Weighted Anderson clusters for a spin-½ Heisenberg strip with four sites, one square and two pendant spins per cell

Each cell n ∈ ℤ has spins aₙ, bₙ, cₙ and dₙ of length ½ (ħ = 1), and

H = Σₙ [aₙ·bₙ + aₙ·aₙ₊₁ + bₙ·cₙ + bₙ·dₙ + bₙ·bₙ₊₁].

Bound the ground-state energy per cell, e, by sharing each coupling among its copies in a finite cluster, equally and then optimally.

Gaps and percentage ranges come from the printed, rounded bounds, and the ranges are rounded outwards (lower ends down, upper ends up).

If the translates of K add up to H, then e is at least K's lowest level. All bounds are verified and rounded outwards. On the consecutive sites a₁, b₁, c₁, d₁, a₂, b₂ (written a₁…b₂), equal shares give

K = (1/2) (a₁·b₁ + a₂·b₂) + a₁·a₂ + b₁·c₁ + b₁·d₁ + b₁·b₂.

The sectors of K begin at −1.616 for total spin 0 (5 multiplets), −2.10504 for 1 (9), −1.012 for 2 (5) and 1.25 for 3 (1). So e ≥ −2.106.

On a₁…a₃, equal shares give

K = (1/2) (a₁·b₁ + a₂·b₂ + a₁·a₂ + a₂·a₃ + b₁·c₁ + b₂·c₂ + b₁·d₁ + b₂·d₂) + b₁·b₂.

The sectors of K begin at −1.9133 for total spin ½ (42 multiplets), −1.815 for 3/2 (48), −1.497 for 5/2 (27), −0.640 for 7/2 (8) and 1.25 for 9/2 (1). So e ≥ −1.914.

The lowest multiplet has ⟨a₁·b₁⟩ = −0.32 and ⟨a₂·b₂⟩ = −0.24; ⟨a₁·a₂⟩ = −0.42 and ⟨a₂·a₃⟩ = −0.52; ⟨b₁·c₁⟩ = −0.374 and ⟨b₂·c₂⟩ = −0.403; ⟨b₁·d₁⟩ = −0.374 and ⟨b₂·d₂⟩ = −0.403. To first order, moving part of a positive coupling to a copy with a higher mean raises the level. Optimizing and rounding gives

K = 0.35 a₁·b₁ + 0.65 a₂·b₂ + 0.5 a₁·a₂ + 0.5 a₂·a₃ + 0.5 b₁·c₁ + 0.5 b₂·c₂ + 0.5 b₁·d₁ + 0.5 b₂·d₂ + b₁·b₂.

The sectors of K begin at −1.907 for total spin ½, −1.809 for 3/2, −1.509 for 5/2, −0.661 for 7/2 and 1.25 for 9/2. So e ≥ −1.907.

Matrix-product states of bond dimension χ give e ≤ −1.602 (χ = 2), −1.724 (χ = 4), −1.741 (χ = 8), −1.749 (χ = 16) and −1.751 (χ = 32 to 48). For 12 of the 27 clusters tried, picked by their results, the table has the lower bound with equal shares, that level's total spin, and the bound with optimized shares. A gap is the distance to −1.751 as a fraction of |e| ≈ 1.751.

cluster | spins | states | equal shares | total spin | gap | optimized | gap | time
a₁…b₂ | 6 | 64 | −2.106 | 1 | 20% | −2.093 | 20% | 0.03 s
d₁…b₃ | 7 | 128 | −2.106 | degenerate | 20% | −2.093 | 20% | 0.04 s
a₁…d₂ | 8 | 256 | −2.093 | 0 | 20% | −2.093 | 20% | 0.02 s
a₁…a₃ | 9 | 512 | −1.914 | ½ | 9.3% | −1.907 | 8.9% | 0.09 s
a₁…b₃ | 10 | 1024 | −1.947 | 0 | 11% | −1.860 | 6.2% | 0.3 s
b₁…c₃ | 10 | 1024 | −2.110 | 0 | 21% | −2.015 | 15% | 0.3 s
c₁…d₃ | 10 | 1024 | −2.093 | degenerate | 20% | −2.093 | 20% | 0.03 s
d₁…a₄ | 10 | 1024 | −1.914 | degenerate | 9.3% | −1.907 | 8.9% | 0.2 s
a₁…c₃ | 11 | 2048 | −1.924 | ½ | 9.9% | −1.852 | 5.8% | 0.3 s
a₁…d₃ | 12 | 4096 | −1.859 | 1 | 6.2% | −1.838 | 5.0% | 0.4 s
a₁…a₄ | 13 | 8192 | −1.859 | ½ | 6.2% | −1.818 | 3.8% | 0.9 s
a₁…b₄ | 14 | 16384 | −1.874 | 1 | 7.0% | −1.808 | 3.3% | 3 s

So −1.808 ≤ e ≤ −1.751. The lower bound comes from the row a₁…b₄, whose shares are listed below. The cluster c₁…d₃, which cuts a₁·a₂, b₁·c₁, b₁·d₁, b₁·b₂ on the left and a₃·a₄, b₃·b₄ on the right, leaves an optimized gap of 0.342, which is 3.1 times the 0.109 of a₁…b₃, which cuts a₀·a₁, b₀·b₁ on the left and a₃·a₄, b₃·c₃, b₃·d₃, b₃·b₄ on the right.

On a₁…b₄, the rounded shares below, listed from left to right, prove e ≥ −1.808. At the optimum, some state of the lowest level gives all copies of a term one mean. The means are uncertified.

term | copies' means at equal shares | new shares | common mean at the optimum | trial state
aₙ·bₙ | −0.25, −0.22, −0.25, −0.46 | 0.08, 0.53, 0.38, 0.01 | −0.282 | −0.292
aₙ·aₙ₊₁ | −0.54, −0.34, −0.48 | 0.28, 0.49, 0.23 | −0.434 | −0.389
bₙ·cₙ | −0.45, −0.44, −0.40 | 0.11, 0.53, 0.36 | −0.418 | −0.418
bₙ·dₙ | −0.45, −0.44, −0.40 | 0.11, 0.53, 0.36 | −0.418 | −0.418
bₙ·bₙ₊₁ | −0.24, −0.23, −0.34 | 0.35, 0.49, 0.16 | −0.256 | −0.235

The classical energy is −1.25, so fluctuations deepen it by 40.0 to 44.7%. Linear spin-wave theory gives −1.7062, above [−1.808, −1.751].

With coupling J on bₙ·bₙ₊₁, the cluster a₁…a₃ has these rounded best shares. The upper bounds use χ ≤ 16.

J | equal-share bound | shares of aₙ·bₙ | aₙ·aₙ₊₁ | bₙ·cₙ | bₙ·dₙ | e ≥ | e ≤
0.25 | −1.703 | 0.5, 0.5 | 0.55, 0.45 | 0.65, 0.35 | 0.65, 0.35 | −1.695 | −1.612
0.5 | −1.755 | 0.45, 0.55 | 0.55, 0.45 | 0.55, 0.45 | 0.55, 0.45 | −1.748 | −1.648
1.5 | −2.137 | 0.3, 0.7 | 0.5, 0.5 | 0.5, 0.5 | 0.5, 0.5 | −2.130 | −1.879
2 | −2.406 | 0.25, 0.75 | 0.5, 0.5 | 0.5, 0.5 | 0.5, 0.5 | −2.400 | −2.032